Bosons at fillings 1, 3/2 and 10 of the n = 1 Landau level, with Yukawa repulsion

Spinless bosons on the infinite plane are confined to the n = 1 Landau level, with ν particles per flux quantum. Lengths are in magnetic lengths. The pair potential is v(r) = exp(−1.5r)/r, with transform v̂(k) = 2π/√(k² + 2.25). The level's form factor is F = 1 − (1/2)x, with x = k². We bound ε, the least interaction energy per particle less the uniform mean field, in this projected model.

Bounds are rounded outwards: lower ones and their terms down, and upper ones (the trial states' energies) up. Gaps and percentages come from the printed numbers.

The guiding centres Rⱼ have a structure factor s = ⟨|Σⱼ exp(ik·Rⱼ)|²⟩/N ≥ 0, averaged over angles and without the mean density's peak. Write x = k² and [f] = ∫s f exp(−x/2) dx. A particle has on average aₘ = 2ν − 2(−1)ᵐ + [Lₘ] ≥ 0 partners of relative angular momentum m, with Laguerre's Lₘ(x). The statistics make aₘ = 0 for odd m. With U = (1 − (1/2)x)² v̂/(4π), ε = ε₀ + [U]/2, where ε₀ = −½∫U exp(−x/2) dx = −0.2007, rounded down. Since s ≥ 0, any W ≤ U has [W] ≤ [U]. A certificate is a W whose moment the constraints bound from below. Interval arithmetic proves each inequality for all x > 0.

ν = 1.
W = −0.0409L₁ + 0.0595L₂ + 0.0024L₃ = 0.021 − 0.0853x + 0.0667x²/2 − 0.0024x³/6 ≤ U

x | 0.5 | 1 | 2 | 3 | 4 | 7 | 10 | 15
U | 0.1696 | 0.0693 | 0 | 0.0546 | 0.2000 | 1.027 | 2.286 | 5.086
W | −0.0134 | −0.0314 | −0.0194 | 0.0545 | 0.1878 | 0.9209 | 2.103 | 4.895

So [W] = 0.196 − 0.042ν + 0.0595a₂, and ε ≥ −0.2007 + 0.0770 = −0.1237.

ν = 3/2.
W = −0.039L₁ + 0.055L₂ + 0.002L₃ = 0.018 − 0.077x + 0.061x²/2 − 0.002x³/6 ≤ U

x | 0.5 | 1 | 2 | 2.8 | 4 | 7 | 10 | 15
U | 0.1696 | 0.0693 | 0 | 0.0356 | 0.2000 | 1.027 | 2.286 | 5.086
W | −0.0129 | −0.0288 | −0.0167 | 0.0342 | 0.1767 | 0.8592 | 1.965 | 4.601

So [W] = 0.184 − 0.036ν + 0.055a₂, and ε ≥ −0.2007 + 0.0650 = −0.1357.

ν = 10.
W = −0.0109L₁ + 0.0169L₂ − 0.0144L₃ + 0.0016L₅ = −0.0068 + 0.0123x − 0.0103x²/2 − 0.0016x³/6 + 0.008x⁴/24 − 0.0016x⁵/120 ≤ U

x | 0.5 | 1 | 2 | 4 | 7 | 10 | 16.7
U | 0.1696 | 0.0693 | 0 | 0.2000 | 1.027 | 2.286 | 6.205
W | −0.0020 | 0.0004 | −0.00003 | 0.0146 | 0.3117 | 1.335 | 6.128

So [W] = 0.0812 + 0.0136ν + 0.0169a₂, and ε ≥ −0.2007 + 0.1086 = −0.0921.

From above, a condensate with one vortex in each cell of area 2π has ε = νΣU(G²) exp(−G²/2), over nonzero reciprocal vectors. The triangular lattice's first shells, of six each, have G² = 4π/√3 times 1, 3 and 4, where U = 1.120, 9.965 and 16.32. The table sums all shells, unrounded, and its rectangular lattice is the best of 93 shapes tried. Laughlin's 1/p state has aₘ = 0 for m < p, so its energy is at most the largest that the constraints then allow.

State | ν = 1 | ν = 3/2 | ν = 10
triangular vortex lattice | 0.180 | 0.270 | 1.798
square vortex lattice | 0.163 | 0.245 | 1.630
rectangular vortex lattice, sides 1 : √6.75 | 0.047 | 0.070 | 0.464
domains of Laughlin's 1/2 and a vortex lattice | 0.113 (lattice at ν = 5/4) | 0.141 (lattice at ν = 7/4) | –

Optimized lower bounds follow, first from the pair constraints up to a given m, and last with one group of them left out.

Constraints | ν = 1 | ν = 3/2 | ν = 10 | Time
s ≥ 0 alone | −0.201 | −0.201 | −0.201 | –
m ≤ 1 | −0.201 | −0.201 | −0.201 | 0.04 s
m ≤ 3 | −0.124 | −0.133 | −0.181 | 0.06 s
m ≤ 5 | −0.120 | −0.125 | −0.091 | 0.05 s
m ≤ 7 | −0.120 | −0.125 | −0.091 | 0.06 s
m ≤ 11 | −0.119 | −0.123 | −0.080 | 0.07 s
m ≤ 15 | −0.118 | −0.122 | −0.080 | 0.1 s
m ≤ 19 | −0.118 | −0.122 | −0.079 | 0.2 s
m ≤ 19 without the statistics' zeros | −0.201 | −0.201 | −0.201 | –
m ≤ 19 without aₘ ≥ 0 | −0.185 | −0.181 | −0.112 | –

With gaps relative to |ε₀|:
At ν = 1, −0.118 ≤ ε ≤ 0.047 (82%).
At ν = 3/2, −0.122 ≤ ε ≤ 0.070 (96%).
At ν = 10, −0.079 ≤ ε ≤ 0.464 (271%).

The first amplitudes at the relaxations' optima are uncertified, and 0 means under 0.0005.

m | 0 | 2 | 4 | 6
pseudopotential Vₘ | 0.147 | 0.109 | 0.00855 | 0.00174
ν = 1: aₘ with pair constraints | 2.29 | 0 | 9.99 | 4.76
in the best trial state | 3.23 | 2.04 | 5.72 | 6.88
ν = 3/2: aₘ with pair constraints | 4.29 | 0 | 12.75 | 8.80
in the best trial state | 4.84 | 3.07 | 8.58 | 10.32
ν = 10: aₘ with pair constraints | 40.10 | 0 | 53.48 | 69.97
in the best trial state | 32.27 | 20.44 | 57.19 | 68.79